Is there a gap in a qutrit chain with the move 02 ↔ 11?

Each site of an infinite chain has the states |0⟩, |1⟩, |2⟩, and H = Σhᵢ, where hᵢ acts on 2 consecutive sites as P₁ + P₂, with orthogonal projectors on
P₁: 2|02⟩ − |11⟩
P₂: the span of |10⟩, |21⟩
Bound Δ, the infimum of the positive spectrum over all finite defects and domain walls between zero-energy states.

All bounds are rounded outwards (lower ones down, upper ones up). The percentage width comes from the printed bounds.

The moves conserve the count N(1) + 2N(2). Up to period 3, the repeating patterns on which no term acts are 0, 2 and 012.

Upper bounds. H maps a finite defect in such patterns only to other shapes and positions of it, and any positive level among these is at least Δ. A search of thousands of defects for low levels gave these examples:
- …000 222… and …000 11 222… form a closed class, which stays in place. On it 5H = [[4,−2], [−2,1]]. Here there is 1 zero mode, and the next level is 1.
- …000 2 000… and …000 11 000… form a closed class, which stays in place. On it 5H = [[4,−2], [−2,6]]. Here the lowest level is (5 − √5)/5 ≤ 0.5528.
- …000 10 222…, …000 111 222… and …000 21 222… form a closed class, which stays in place. On it 5H = [[9,−2,0], [−2,2,−2], [0,−2,9]]. Here the lowest level is 1/5.

On 3 sites, h₁+h₂ splits the strings on which it acts into connected classes:
002 011 (and 1 more with this spectrum): [[4,−2], [−2,1]]/5, eigenvalues 0, 1
010 (and 5 more with this spectrum): 1
020 110 (and 1 more with this spectrum): [[4,−2], [−2,6]]/5, characteristic polynomial 5x² − 10x + 4, eigenvalues (5 − √5)/5, (5 + √5)/5
021 102 111: [[9,0,−2], [0,9,−2], [−2,−2,2]]/5, eigenvalues 1/5, 9/5, 2
210: 2

Lower bounds. Let εₘ be the least nonzero level of m consecutive terms with open ends. Terms more than 1 apart commute, so their products are ≥ 0, and ‖h‖ ≤ 1. Squaring the block and adding its translates, as Knabe did, then gives Δ ≥ (mεₘ − 1)/(m − 1). Gosset and Mozgunov's weights j(m + 1 − j) on the terms give (ε₇ − 1/12) at m = 7. More flexibly, a semidefinite program makes Σᵢⱼhᵢhⱼ/(m − |i − j|) − γΣhᵢ/m + Y⊗1 − 1⊗Y ≥ 0 on the block, where Y acts on the excited states of m − 1 terms, within each class of strings that they connect. Over all translates Y cancels and only distant products are missing, so H² ≥ γH and Δ ≥ γ.
m | largest matrix | εₘ ≥ | in the class of | Knabe | Gosset–Mozgunov | unknowns in Y | γ | seconds
2 | 3 | 1/5 | 021 | none | none | 3 | fails (≈ −0.27) | 0.01
3 | 5 | 1/5 | 0021 | none | none | 21 | 0.199999 | 0.1
4 | 8 | 1/5 | 00021 | none | none | – | not run | 0.04
5 | 13 | 0.199999 | 000021 | none | 0.0624 | – | not run | 0.1
6 | 21 | 0.199999 | 0000021 | 0.0399 | 0.0962 | – | not run | 0.3
7 | 34 | 0.199999 | 00000021 | 0.0666 | 0.116 | – | not run | 0.7

What mattered at m = 3. Each version of that inequality is limited by a worst block state (uncertified), whose products at distance 0, 1, … add up to about the best γ, in units of its energy. With Y = 0 it has 25, 50, 25% of its energy on successive terms (averaged over degenerate states), whereas Y forces equal shares.
version | % of its energy in the leading parts of h | products by distance | γ
Y = 0 | P₂: 56, P₁: 44 | 1.000, −1.200, ≈0 | none
no products beyond distance 1 | P₂: 55, P₁: 45 | 1.000, −1.272 | none
full | P₂: 56, P₁: 44 | 1.000, −0.800, ≈0 | 0.199999

So 0.199999 ≤ Δ ≤ 1/5, a width of under 0.001% of the upper bound.